Quenched free energy of a disordered three-state Potts ladder

Each site of an infinite two-leg ladder has one of three colours. A step adds a rung, with weight u if its colours agree or v if not, times x for each leg along which the colour repeats. Steps are independently of type A with u = 2 or B with u = 3, with probabilities 4/5 and 1/5, and x = 4 and v = 2 throughout. Bound γ = lim ⟨ln Z⟩/N = −βf per step.

Bounds are rounded outwards (lower ones down, upper ones up), as are the least and greatest ratios below. Gaps come from the printed numbers.

The state is the last rung, alike or unlike. From the old state (row) to the new (column), the transfer matrices are A = [36 36; 18 54] and B = [54 36; 27 54].

By Jensen, averaging Z itself bounds γ from above: (4/5)A + (1/5)B = [198 180; 99 270]/5 has the characteristic polynomial 5λ² − 468λ + 7128 and top eigenvalue (234 + 18√59)/5 ≈ 74.4521, so γ ≤ 4.3102. Multiplying each type's matrix by some c > 0 only adds ⟨ln c⟩ to γ, but can improve this annealed bound (Morita). Annealing shifts the types' frequencies to 0.773 and 0.227, and c = (7, 6) counters that. It gives [1332 1224; 666 1836]/5, with eigenvalue (1584 + 36√678)/5 ≈ 504.2767, and subtracting (4/5) ln 7 + (1/5) ln 6 leaves γ ≤ 4.3081. Such weights on runs of 2, 3 and 4 steps give 4.3080414, 4.3080413 and 4.3080413. From below, ln Z is convex in the entries' logarithms, so each entry may be replaced by its geometric mean: [39.0410 36; 19.5205 54] has eigenvalue 74.0647, and γ ≥ 4.3049.

End the product of matrices with the column e = (1, 1), which doesn't change γ. A step M after the k steps W multiplies Z by a weighted mean of the ratios of WMe's components to We's, whatever came earlier. So the mean logarithms of the least and greatest ratio bound γ.
k = 0: Ae = (72, 72): 72; Be = (90, 81): 81 to 90. So (4/5) ln 72 + (1/5) ln 81 ≤ γ ≤ (4/5) ln 72 + (1/5) ln 90, or 4.300 ≤ γ ≤ 4.322.
k = 1: AAe = (5184, 5184): 72; ABe = (6156, 5994): 333/4 to 171/2; BAe = (6480, 5832): 72; BBe = (7776, 6804): 84 to 432/5. So (4/5) ln 72 + (4/25) ln(333/4) + (1/25) ln 84 ≤ γ ≤ (4/5) ln 72 + (4/25) ln(171/2) + (1/25) ln(432/5), or 4.3060 ≤ γ ≤ 4.3115.
k = 2: AAAe = (373248, 373248): 72; AABe = (437400, 434484): 1341/16 to 675/8; ABAe = (443232, 431568): 72; ABBe = (524880, 507384): 3132/37 to 1620/19; BAAe = (466560, 419904): 72; BABe = (548208, 489888): 84 to 423/5; BBAe = (559872, 489888): 72; BBBe = (664848, 577368): 594/7 to 171/2. So 4.3075 ≤ γ ≤ 4.3090.
k = 3: AAAAe = (26873856, 26873856): 72; AAABe = (31387824, 31335336): 5373/64 to 2691/32; AABAe = (31492800, 31282848): 72; AABBe = (37161504, 36846576): 84.805 to 2124/25; ABAAe = (31912704, 31072896): 72; ABABe = (37371456, 36321696): 3114/37 to 1602/19; ABBAe = (37791360, 36531648): 72; ABBBe = (44719776, 43145136): 2466/29 to 426/5; BAAAe = (33592320, 30233088): 72; BAABe = (39261024, 35271936): 84 to 1683/20; BABAe = (39470976, 35271936): 72; BABBe = (46609344, 41570496): 594/7 to 3996/47; BBAAe = (40310784, 35271936): 72; BBABe = (47239200, 41255568): 1179/14 to 675/8; BBBAe = (47869056, 41570496): 72; BBBBe = (56687040, 49128768): 936/11 to 1620/19. The unrounded ratios give 4.30791 ≤ γ ≤ 4.30827.

Gaps are relative to the plain annealed bound's excess over the last row's midpoint, 0.0022.
k | sequences | γ ≥ | γ ≤ | gap | time
3 | 16 | 4.30791 | 4.30827 | 16% | <0.01 s
4 | 32 | 4.308008 | 4.308098 | 4.1% | <0.01 s
5 | 64 | 4.308032 | 4.308056 | 1.1% | <0.01 s
6 | 128 | 4.3080391 | 4.3080450 | 0.27% | <0.01 s
7 | 256 | 4.3080407 | 4.3080423 | 0.073% | <0.01 s
8 | 512 | 4.30804115 | 4.30804154 | 0.018% | <0.01 s

The periodic chain AABAA grows at 4.3075 per step, below γ. Long pure stretches, with eigenvalues 72 and 54 + 18√3, give 4.3103, above γ.